Density-matrix bounds for MgOH as Mg–O–H bends, (5e, 5o)

The model geometry is linear, with these bond lengths in Å: Mg–O 1.77; O–H 0.95. From there the angle Mg–O–H is set to θ = 90°, 105°, 120°, 135°, 150°, 165° and 180°. At each point H is the Coulomb Hamiltonian of 5 electrons in the 5 natural orbitals of a ²A′ CASSCF/cc-pVDZ solution, with 8 inner orbitals (7 a′, 1 a″) kept full. This finite model is defined by its integrals in double precision, and its lower bounds say nothing about the continuum.

Orbitals at 165° (Cs labels; main atomic weights; outer means beyond the valence shells):
1 (a″): O 2pπ
2 (a′): on O; O 2p 86%, O 2s 8%
3 (a′): on Mg; Mg 3s 78%, Mg 3p 19%
4 (a′): partly outer O p
5 (a″): outer O p

E(θ) is H's lowest doublet eigenvalue, in millihartree (mEh) from −275.079 hartree. The correlation energy will mean its depth below Φ, the high-spin determinant of these orbitals with most weight in that state. How do the lower bounds hold up along this path, and what do they prove about its shape?

Energy bounds are rounded outwards (lower ones down, upper ones up). The gaps and percentages that follow come from the printed numbers.

⟨H⟩ is linear in the one- and two-electron density matrices (the moments), so its minimum under conditions that every state obeys is a lower bound, here certified in interval arithmetic. The minimizing moments are called the optimum. With annihilators a, occupations n = a†a and their total N, ⟨B†B⟩ ≥ 0 for any linear combination B of monomials aa (D), a†a† (Q) or a†a (G). For aaa (T1) or a†aa (T2), the three-electron terms cancel in ⟨B†B + BB†⟩ ≥ 0. With S_z = S = 1/2, the sum rules are ⟨X(N↑ − 3)⟩ = ⟨X(N↓ − 2)⟩ = ⟨XS₊⟩ = 0 for X = 1 or a†a.

Full CI gives the trial state Ψ (²A′), which is numerically exact, so the gaps below are the lower bounds' own slack.
θ | natural occupations | weight of Φ | correlation energy | E ≤
90° | 1.98 1.98 1.00 0.02 0.02 | 0.98 | 48.8 | −30.188
105° | 1.98 1.98 1.00 0.02 0.02 | 0.98 | 48.7 | −38.710
120° | 1.98 1.98 1.00 0.02 0.02 | 0.98 | 48.7 | −43.569
135° | 1.98 1.98 1.00 0.02 0.02 | 0.98 | 48.5 | −46.095
150° | 1.98 1.98 1.00 0.02 0.02 | 0.98 | 48.1 | −47.100
165° | 1.98 1.98 1.00 0.02 0.02 | 0.98 | 47.6 | −47.185
180° | 1.98 1.98 1.00 0.02 0.02 | 0.98 | 47.0 | −46.808

Lower bounds, with each gap as a share of the correlation energy:
θ | DQ | DQG | DQG+T1 | DQG+T1+T2
90° | −144.2 (234%) | −30.918 (1.5%) | −30.621 (0.89%) | −30.274 (0.18%)
105° | −152.5 (234%) | −39.422 (1.5%) | −39.142 (0.89%) | −38.798 (0.18%)
120° | −157.3 (234%) | −44.261 (1.4%) | −44.002 (0.89%) | −43.663 (0.19%)
135° | −159.5 (234%) | −46.764 (1.4%) | −46.526 (0.89%) | −46.192 (0.20%)
150° | −159.8 (234%) | −47.745 (1.3%) | −47.527 (0.89%) | −47.202 (0.21%)
165° | −158.9 (235%) | −47.803 (1.3%) | −47.608 (0.89%) | −47.292 (0.22%)
180° | −157.7 (236%) | −47.402 (1.3%) | −47.230 (0.90%) | −46.919 (0.24%)
mean seconds | 0.05 | 0.09 | 0.1 | 0.7

Next is the DQG optimum, uncertified. An eigenvalue is the least value of a condition's mean square over B with coefficients of norm 1 (– if above −10⁻⁵).
θ | DQG gap | largest difference from Ψ's occupations | T1 eigenvalue | T2 eigenvalue | gap closed by T1
90° | 0.730 | 0.0009 | −0.00051 | −0.00085 | 41%
105° | 0.712 | 0.0009 | −0.00046 | −0.00077 | 39%
120° | 0.692 | 0.0009 | −0.00039 | −0.00067 | 37%
135° | 0.669 | 0.0008 | −0.00033 | −0.00060 | 36%
150° | 0.645 | 0.0008 | −0.00032 | −0.00058 | 34%
165° | 0.618 | 0.0008 | −0.00037 | −0.00064 | 32%
180° | 0.594 | 0.0007 | −0.00042 | −0.00073 | 29%

At 90°, where the DQG gap is largest in mEh, Ψ has the leading weights |22100⟩ 0.979, |11111⟩ 0.0080, |20120⟩ 0.0057 (digits are occupations of that point's natural orbitals, in order). The DQG optimum violates T2, for example on orbitals 1 [on O], 2 [O 2pπ] and 4, 5 [partly outer O p]. Take B₁ = a†₄↓a₅↑a₄↑ and B₂ = a†₁↓a₄↑a₂↑ (braces are anticommutators).
rounded mean of | Ψ | DQG
{B₁†, B₁} = n₄↑(1−n₄↓)n₅↑ + (1−n₄↑)n₄↓(1−n₅↑) = n₄↓ − n₄↑n₄↓ + n₄↑n₅↑ − n₄↓n₅↑ | 0.00298 | 0.00306
{B₂†, B₂} = (1−n₁↓)n₂↑n₄↑ + n₁↓(1−n₂↑)(1−n₄↑) | 0.00027 | −0.00001
{B₁†, B₂} = −[n₄↑ + (1−n₄↑)]a†₁↓a†₅↑a₄↓a₂↑ = −a†₁↓a†₅↑a₄↓a₂↑ | −0.00087 | −0.00104
The last column's −0.00001 for B₂ is already impossible, and the cross term makes it worse. For B = B₁ + 2B₂, ⟨B†B + BB†⟩ = 0.00306 − 4×0.00001 − 4×0.00104 = −0.00114, against 0.00058 in Ψ. Alone, this 2×2 block gives E ≥ −30.900, closing 2.5% of the gap.

That optimum also violates T1, for example on orbitals 1 [on O], 2 [O 2pπ] and 4, 5 [partly outer O p]. Take B₁ = a₅↓a₂↑a₁↑ and B₂ = a₄↑a₂↓a₂↑.
rounded mean of | Ψ | DQG
{B₁†, B₁} = n₁↑n₂↑n₅↓ + (1−n₁↑)(1−n₂↑)(1−n₅↓) = 1 − n₁↑ − n₂↑ − n₅↓ + n₁↑n₂↑ + n₁↑n₅↓ + n₂↑n₅↓ | 0.00282 | 0.00275
{B₂†, B₂} = n₂↑n₂↓n₄↑ + (1−n₂↑)(1−n₂↓)(1−n₄↑) | 0.00027 | −0.00003
{B₁†, B₂} = −[n₂↑ + (1−n₂↑)]a†₁↑a†₅↓a₄↑a₂↓ = −a†₁↑a†₅↓a₄↑a₂↓ | −0.00080 | −0.00098
The last column's −0.00003 for B₂ is already impossible, and the cross term makes it worse. For B = B₁ + 2B₂, ⟨B†B + BB†⟩ = 0.00275 − 4×0.00003 − 4×0.00098 = −0.00129, against 0.00070 in Ψ. Alone, this 2×2 block gives E ≥ −30.902, closing 2.2% of the gap.

At 165°, Ψ has the leading weights |22100⟩ 0.980, |11111⟩ 0.0083, |20120⟩ 0.0055. The DQG optimum violates T1, for example on orbitals 1 [O 2pπ], 2 [on O], 4 [partly outer O p] and 5 [outer O p]. Take B₁ = a₄↑a₂↓a₁↓ and B₂ = a₅↓a₁↓a₁↑.
rounded mean of | Ψ | DQG
{B₁†, B₁} = n₁↓n₂↓n₄↑ + (1−n₁↓)(1−n₂↓)(1−n₄↑) = 1 − n₁↓ − n₂↓ − n₄↑ + n₁↓n₂↓ + n₁↓n₄↑ + n₂↓n₄↑ | 0.00289 | 0.00278
{B₂†, B₂} = n₁↑n₁↓n₅↓ + (1−n₁↑)(1−n₁↓)(1−n₅↓) | 0.00021 | −0.00008
{B₁†, B₂} = −[n₁↓ + (1−n₁↓)]a†₂↓a†₄↑a₅↓a₁↑ = −a†₂↓a†₄↑a₅↓a₁↑ | 0.00078 | 0.00079
The last column's −0.00008 for B₂ is already impossible, and the cross term makes it worse. For B = B₁ − 3B₂, ⟨B†B + BB†⟩ = 0.00278 − 9×0.00008 − 6×0.00079 = −0.00268, against 0.00010 in Ψ. Alone, this 2×2 block gives E ≥ −47.796, closing 1.1% of the gap.

That optimum also violates T2, for example on orbitals 1 [O 2pπ], 2 [on O], 4 [partly outer O p] and 5 [outer O p]. Take B₁ = a†₅↓a₅↑a₄↑ and B₂ = a†₂↓a₅↑a₁↑.
rounded mean of | Ψ | DQG
{B₁†, B₁} = n₄↑n₅↑(1−n₅↓) + (1−n₄↑)(1−n₅↑)n₅↓ = n₅↓ + n₄↑n₅↑ − n₄↑n₅↓ − n₅↑n₅↓ | 0.00289 | 0.00280
{B₂†, B₂} = n₁↑(1−n₂↓)n₅↑ + (1−n₁↑)n₂↓(1−n₅↑) | 0.00021 | −0.00003
{B₁†, B₂} = [n₅↑ + (1−n₅↑)]a†₂↓a†₄↑a₅↓a₁↑ = a†₂↓a†₄↑a₅↓a₁↑ | −0.00078 | −0.00079
The last column's −0.00003 for B₂ is already impossible, and the cross term makes it worse. For B = B₁ + 3B₂, ⟨B†B + BB†⟩ = 0.00280 − 9×0.00003 − 6×0.00079 = −0.00221, against 0.00010 in Ψ. Alone, this 2×2 block gives E ≥ −47.798, closing 0.8% of the gap.

At 180°, Ψ has the leading weights |22100⟩ 0.980, |11111⟩ 0.0084, |20120⟩ 0.0054. The DQG optimum violates T1, for example on orbitals 1, 2 [O 2pπ], 4 [partly outer O p] and 5 [outer O p]. Take B₁ = a₄↓a₂↑a₁↑ and B₂ = a₅↑a₁↓a₁↑.
rounded mean of | Ψ | DQG
{B₁†, B₁} = n₁↑n₂↑n₄↓ + (1−n₁↑)(1−n₂↑)(1−n₄↓) = 1 − n₁↑ − n₂↑ − n₄↓ + n₁↑n₂↑ + n₁↑n₄↓ + n₂↑n₄↓ | 0.00291 | 0.00287
{B₂†, B₂} = n₁↑n₁↓n₅↑ + (1−n₁↑)(1−n₁↓)(1−n₅↑) | 0.00020 | −0.00008
{B₁†, B₂} = [n₁↑ + (1−n₁↑)]a†₂↑a†₄↓a₅↑a₁↓ = a†₂↑a†₄↓a₅↑a₁↓ | −0.00076 | −0.00086
The last column's −0.00008 for B₂ is already impossible, and the cross term makes it worse. For B = B₁ + 3B₂, ⟨B†B + BB†⟩ = 0.00287 − 9×0.00008 − 6×0.00086 = −0.00301, against 0.00015 in Ψ. Alone, this 2×2 block, the better of two tried, gives E ≥ −47.395, closing 1.2% of the gap.

One point's lower bound and another's upper bound enclose E(180°) − E(165°), which the trial energies put at 0.377.
conditions | at least | at most | width over that
DQG | −47.402 − (−47.185) = −0.217 | −46.808 − (−47.803) = 0.995 | 321%
DQG+T1 | −47.230 − (−47.185) = −0.045 | −46.808 − (−47.608) = 0.8 | 224%
DQG+T1+T2 | −46.919 − (−47.185) = 0.266 | −46.808 − (−47.292) = 0.484 | 58%
Even the last rung cannot show that 165° is lower than 150°.